An electron in a hexagonal nanocrystal with 18 facets

In nm, the crystal is cut out by x ≤ 2, 2x − z ≤ 8 and 2x + z ≤ 8, with their images under rotations by 60° about z. Bound the lowest eigenvalue λ of the continuum −∇² with hard walls, and the confinement energy 38.1λ/m meV for an effective mass of m = 0.13 electron masses.

Bounds are rounded outwards (lower ones down, upper ones up). Gaps, percentages and energies in meV come from the printed bounds.

facet | copies | corners | area | distance from (0, 0, 0) | copies×area/distance
x = 2 | 6 | (2, −2√3/3, −4), (2, 2√3/3, −4), (2, 2√3/3, 4), (2, −2√3/3, 4) | 32√3/3 | 2 | 32√3
2x − z = 8 | 6 | (0, 0, −8), (2, 2√3/3, −4), (2, −2√3/3, −4) | 4√15/3 | 8√5/5 | 5√3
2x + z = 8 | 6 | (2, −2√3/3, 4), (2, 2√3/3, 4), (0, 0, 8) | 4√15/3 | 8√5/5 | 5√3

The volume is 128√3/3 + 64√3/3 + 64√3/3 = 256√3/3, and a ball of that volume has a lower level (Faber–Krahn), so λ ≥ 0.9174. A trial state that is constant on scaled copies of the surface gives λ ≤ π²Σ(area/distance)/(3×volume) ≈ π²×72.746/(3×147.80), at most 1.620.

The section at height z has the area S = 32√3 + 8√3 z + √3 z²/2 for −8 ≤ z ≤ −4, 8√3 for −4 ≤ z ≤ 4 and 32√3 − 8√3 z + √3 z²/2 for 4 ≤ z ≤ 8. By Faber–Krahn in the plane it costs at least V = (2.4048255…)²π/S, so the lowest level of −f″ + Vf is a lower bound. With each slab's least V, integrate −f″ + Vf = 1.37f downwards from f(8) = 0:

down to z | largest S | V ≥ | −f′/f
7 | 0.8660 | 20.9 | 4.42
6 | 3.464 | 5.24 | 2.00
5 | 7.794 | 2.33 | 1.08
4 | 13.86 | 1.31 | 0.484
3 | 13.86 | 1.31 | 0.283
2 | 13.86 | 1.31 | 0.172
1 | 13.86 | 1.31 | 0.094
0 | 13.86 | 1.31 | 0.030
−1 | 13.86 | 1.31 | −0.030
−2 | 13.86 | 1.31 | −0.094
−3 | 13.86 | 1.31 | −0.172
−4 | 13.86 | 1.31 | −0.283
−5 | 13.86 | 1.31 | −0.484
−6 | 7.794 | 2.33 | 0.405
−7 | 3.464 | 5.24 | 1.92
−8 | 0.8660 | 20.9 | 4.42

With no node, λ ≥ 1.37. Among states even under x → −x and y → −y, Liu's Crouzeix–Raviart bound (9262 faces) puts the first two levels above 1.28 and 1.49. Given the second, Lehmann–Goerisch turns each Ritz upper bound into a lower one, here with polynomials on 88 tetrahedra:

degree | functions | lower | upper | gap/upper | time
2 | 108 | 0.76 | 1.46 | 48% | 20 ms
3 | 373 | 1.410 | 1.432 | 1.5% | 50 ms
4 | 896 | 1.4273 | 1.4309 | 0.25% | 0.1 s
6 | 3068 | 1.43021 | 1.43073 | 0.036% | 0.6 s

With 1.43021 ≤ λ ≤ 1.43073, the energy is 419.16 to 419.32 meV, of which Faber–Krahn proves 64% and the slices 96%. The lowest level that is odd under x → −x lies in [3.12, 3.51], by Liu and Ritz, so it is 495 to 610 meV higher.